Slowest relaxation of a stirred mixture of 3 species

N particles react by
2A ⇌ B + C, k = 6 forward, 4 back
A + B ⇌ A + C, k = 6 forward, 4 back
A + B ⇌ 2C, k = 9 forward, 4 back
A + C ⇌ 2B, k = 4 forward, 6 back
B + C ⇌ 2C, k = 3 forward, 2 back
at rates k·nn′/N, or k·n(n − 1)/N for like reactants. Bound the master equation's least nonzero decay rate Δ, over all compositions, as N → ∞.

All bounds are rounded outwards (lower ones down, upper ones up). The percentage width comes from the printed bounds.

Write dp/dt = −Hp/N. Detailed balance holds at A:B:C = 2:2:3, so H is similar to a sum of positive terms hᵢⱼ, one for each pair of particles. Two particles: H = [[12,0,0,0,−4,0], [0,15,−4,0,0,−8], [0,−6,8,−12,0,0], [0,0,−4,12,0,0], [−12,0,0,0,7,−4], [0,−9,0,0,−3,12]] on AA,AB,AC,BB,BC,CC. So a pair term has norm at most 23.736.

Upper bounds. The fractions obey a′ = −12a² − 9ab − 4ac + 6b² + 8bc + 4c², b′ = 6a² − 15ab + 12ac − 12b² − 7bc + 6c², c′ = 6a² + 24ab − 8ac + 6b² − bc − 10c². Near an equilibrium, linear observables are eigenfunctions up to an error of order 1/√N, so each nonzero eigenvalue x of the linearized dynamics is at least Δ. Its matrix is minus the Jacobian. For example, by composition A:B:C,
2:2:3 has [[78,−30,−32], [−30,99,−46], [−48,−69,78]]/7, x(7x² − 255x + 2274) = 0, so Δ ≤ 15.5870.

Lower bounds. H² sums products of pair terms that coincide (≥ 0), share one particle (T) or are disjoint (R ≥ 0). If T + tR ≥ κH for n particles and some fixed t, averaging over the n-subsets of N particles gives T + tR(n − 3)/(N − 3) ≥ κH(N − 2)/(n − 2). For large N the left side is at most H², so Δ ≥ κ/(n − 2). For n = 3, κ is the least generalized eigenvalue away from the zero mode. On the class of connected states on which H acts:
AAA,AAB,AAC,ABB,ABC,ACC,BBB,BBC,BCC,CCC: H = [[36,0,0,0,−4,0,0,0,0,0], [0,42,−8,0,0,−8,0,−8,0,0], [0,−12,28,−12,0,0,0,0,−8,0], [0,0,−8,42,−4,0,0,0,−8,0], [−36,0,0,−12,30,−12,−36,0,0,−24], [0,−18,0,0,−9,28,0,−12,0,0], [0,0,0,0,−4,0,36,0,0,0], [0,−12,0,0,0,−8,0,26,−4,0], [0,0,−12,−18,0,0,0,−6,26,−12], [0,0,0,0,−9,0,0,0,−6,36]], T = [[864,0,0,48,−188,32,144,0,0,96], [0,1266,−376,48,48,−280,0,−296,80,0], [0,−564,608,−456,48,48,0,144,−184,48], [144,48,−304,1218,−196,48,0,0,−264,192], [−1692,144,96,−588,994,−436,−1656,96,144,−936], [216,−630,72,108,−327,632,324,−264,48,72], [144,0,0,0,−184,48,864,0,0,96], [0,−444,144,0,48,−176,0,482,−132,48], [0,180,−276,−594,108,48,0,−198,566,−516], [324,0,36,216,−351,36,324,36,−258,900]], κ = 4.608
So Δ ≥ 4.60.

Lower bounds on Δ as n grows. Knabe's version uses only the n-particle gap ε and the pair term's norm, and the other columns are κ/(n − 2):
n | largest matrix | gap ε of H ≥ | Knabe (ε − 23.736)/(n − 2) | t = 0 | t = 1 | t = 100 | seconds
3 | 10 | 12.1 | none | 4.60 | 4.60 | 4.60 | 0.02
4 | 15 | 25.78 | 1.022 | 5.56 | 9.11 | 15.575 | 0.02
5 | 21 | 44.67 | 6.978 | 7.35 | 12.4 | 15.5812 | 0.03
7 | 36 | 92.92 | 13.8368 | 8.24 | 15.35 | 15.5841 | 0.03
10 | 66 | 139.7 | 14.4955 | 8.67 | 15.45 | 15.5853 | 0.04
15 | 136 | 217.7 | 14.9 | 8.92 | 15.507 | 15.5859 | 0.09
25 | 351 | 373.6 | 15.2 | 9.08 | 15.543 | 15.5863 | 0.6

So 15.5863 ≤ Δ ≤ 15.5870, a width of 0.0045% of the upper bound. A worst state (uncertified) at n = 25, t = 100 has mean composition 30:28:42%, against 29:29:43% (100% in all before rounding) for the best equilibrium above.